Ground-state bootstrap of coupled anharmonic modes

On the whole of ℝ², with ħ = 1, H = 0.5p_x² + 0.25p_y² + V and
  V = 0.5x² + 0.5x⁴ − 0.5y² + 0.25y⁴ + 0.5x²y + xy.
Bound the ground energy E₀ on both sides.

Bounds, including derived ones, are rounded outwards (lower ones down, upper ones up). Widths and growth factors come from the printed numbers, and keep two significant digits.

The partial derivatives of V are
  V_x = 2x³ + xy + x + y
  V_y = y³ + 0.5x² + x − y
Stationarity, ⟨[H, O]⟩ = 0, gives
  O = xp_x: ⟨p_x²⟩ = 2⟨x⁴⟩ + ⟨x²y⟩ + ⟨x²⟩ + ⟨xy⟩
  O = yp_y: ⟨p_y²⟩ = 2⟨y⁴⟩ + ⟨x²y⟩ + 2⟨xy⟩ − 2⟨y²⟩
  O = p_x: 2⟨x³⟩ + ⟨xy⟩ + ⟨x⟩ + ⟨y⟩ = 0
  O = p_y: ⟨y³⟩ + 0.5⟨x²⟩ + ⟨x⟩ − ⟨y⟩ = 0
So E₀ = ⟨ε⟩, with ε = 1.5x⁴ + 0.75y⁴ + 1.25x²y + x² + 2xy − y².

Every state has ⟨O†O⟩ ≥ 0, and the ground state also has ⟨O†[H, O]⟩ ≥ 0, as O cannot lower its energy. For O = ∂_x + W, with a polynomial W, these are ⟨P⟩ ≥ 0 and ⟨N⟩ ≥ 0, where
  P = xV_x + W² − W_x, N = ½V_xx − 2WV_x + 0.5W_x² + 0.25W_y², and likewise in the other variables, with their own ⟨p²⟩ from above as the first term of P.

From below:
  O = ∂_x − 0.2 + 1.4x + 0.6y + 0.1xy + 0.1y²: P₁ = 2x⁴ + 0.01x²y² + 0.02xy³ + 0.01y⁴ + 1.28x²y + 0.4xy² + 0.12y³ + 2.96x² + 2.64xy + 0.32y² − 0.56x − 0.34y − 1.36
  O = ∂_y + 0.3 + 0.3x + 0.4y + x² − 0.6y²: P₂ = x⁴ − 1.2x²y² + 2.36y⁴ + 0.6x³ + 1.8x²y − 0.36xy² − 0.48y³ + 0.69x² + 2.24xy − 2.2y² + 0.18x + 1.44y − 0.31
  ε − 0.5P₁ − 0.25P₂ = 0.25x⁴ + 0.295x²y² − 0.01xy³ + 0.155y⁴ − 0.15x³ + 0.16x²y − 0.11xy² + 0.06y³ − 0.6525x² + 0.12xy − 0.61y² + 0.235x − 0.19y + 0.7575
This equals −0.1 + vᵀGv, where the positive pivots of G's Gaussian elimination show that it is a sum of squares:
  v = (y², xy, x², y, x, 1), G = [0.155, −0.005, 0.12, 0.03, −0.044, −0.33; −0.005, 0.055, 0, −0.011, 0.026, 0.047; 0.12, 0, 0.25, 0.054, −0.075, −0.37; 0.03, −0.011, 0.054, 0.05, 0.013, −0.095; −0.044, 0.026, −0.075, 0.013, 0.0875, 0.1175; −0.33, 0.047, −0.37, −0.095, 0.1175, 0.8575], pivots ≈ 0.16, 0.055, 0.16, 0.036, 0.019, 0.015
Hence E₀ ≥ −0.1.

From above:
  O = ∂_x + 2.1x + 0.1y: N₃ = −8.4x⁴ − 0.4x³y − 4.2x²y − 0.2xy² − 1.2x² − 4.4xy − 0.2y² + 0.5y + 2.7075
  O = ∂_y + 0.1x + 2y: N₄ = −0.2xy³ − 4y⁴ − 0.1x³ − 2x²y − 0.2x² − 3.8xy + 5.5y² + 0.505
  −ε − 0.261N₃ − 0.193N₄ − 0.008V_x + 0.015V_y = 0.6924x⁴ + 0.1044x³y + 0.0386xy³ + 0.022y⁴ + 0.0033x³ + 0.2322x²y + 0.0522xy² + 0.015y³ − 0.6407x² − 0.1262xy − 0.0093y² + 0.007x − 0.1535y − 0.8041225
This equals −1.02 + vᵀGv:
  v = (y², xy, x², y, x, 1), G = [0.022, 0.0193, −0.018, 0.0075, −0.0001, −0.021; 0.0193, 0.036, 0.0522, 0.0262, −0.0059, −0.059; −0.018, 0.0522, 0.6924, 0.122, 0.00165, −0.33; 0.0075, 0.0262, 0.122, 0.0327, −0.0041, −0.07675; −0.0001, −0.0059, 0.00165, −0.0041, 0.0193, 0.0035; −0.021, −0.059, −0.33, −0.07675, 0.0035, 0.2158775], pivots ≈ 0.022, 0.019, 0.44, 0.0022, 0.016, 0.015
Hence E₀ ≤ 1.02.

Give weight 1 to x and y and weight 2 to each momentum. Both conditions, for all O up to a total weight, and stationarity, for products of two such O, form a semidefinite program in the moments. Its least and greatest ⟨H⟩ bound E₀, and its duals are checked exactly. The width between the bounds is relative to the zero-point energy, E₀ − min V ≈ 1.61.

constraints | free moments | lower | upper | width | seconds
⟨V⟩ with position moments only | 14 | −1.1241 | none | — | 0.01
weight 2, without ⟨O†[H, O]⟩ ≥ 0 | 11 | 0.02 | none | — | 0.02
weight 2 (8 operators) | 17 | 0.02 | 0.94 | 0.57 | 0.03
weight 3 (16 operators) | 35 | 0.458 | 0.73 | 0.17 | 0.1
weight 4 (30 operators) | 52 | 0.48215 | 0.511 | 0.018 | 0.5
weight 5 (50 operators) | 85 | 0.4825936 | 0.48313 | 3.3×10⁻⁴ | 3
weight 6 (80 operators) | 115 | 0.48259800 | 0.4825991 | 6.8×10⁻⁷ | 12
weight 7 (120 operators) | 167 | 0.48259804 | 0.48259806 | 1.2×10⁻⁸ | 59

Trial states give E₀ ≤ 0.552 (Hartree product) and E₀ ≤ 0.48259805 (44 oscillator states a variable). The bootstrap's upper bound passes the first at weight 4.

With constraints left out at weight 5, each bound's distance from the opposite end of the best interval, [0.48259804, 0.48259805], grows by the factor in brackets:

restriction | lower | upper
momenta appear in no product | 0.4742 (×1900) | 0.83 (×650)
no O above weight 2 mixes variables | 0.48201 (×130) | 0.501 (×35)
⟨O†O⟩ only without momenta | 0.48235 (×56) | 0.4922 (×18)
⟨O†O⟩ only to weight 4 | 0.48248 (×27) | 0.4881 (×10)
no O of weight 5 acts on y | 0.48220 (×89) | 0.508 (×48)

The same constraints bound other means. The further columns are uncertified.

mean of | certified at weight 5 | a loose optimum at weight 2, without ⟨O†[H, O]⟩ ≥ 0 | Hartree product state
x | [0.4384, 0.4399] | 0.17 | 0.49
y | [−0.9080, −0.9049] | −0.15 | −1.04
x² | [0.54728, 0.54797] | 0.69 | 0.55
y² | [1.2187, 1.2213] | 1.60 | 1.31
xy | [−0.5355, −0.5340] | −0.73 | −0.51
x⁴ | [0.7121, 0.7135] | 0.57 | 0.69
p_x² | [0.85102, 0.85120] | 0.73 | 0.86

The covariance of x and y is in [−0.1388, −0.1345], so they are anticorrelated. The variance of y is at least 0.394, so the dipole sum rule makes its polarizability at least 8 × 0.394² ≥ 1.241. The harmonic approximation min V + ½Σω, with min V ≈ −1.124 and ω ≈ 1.39, 2.41, gives 0.776, which is provably too high.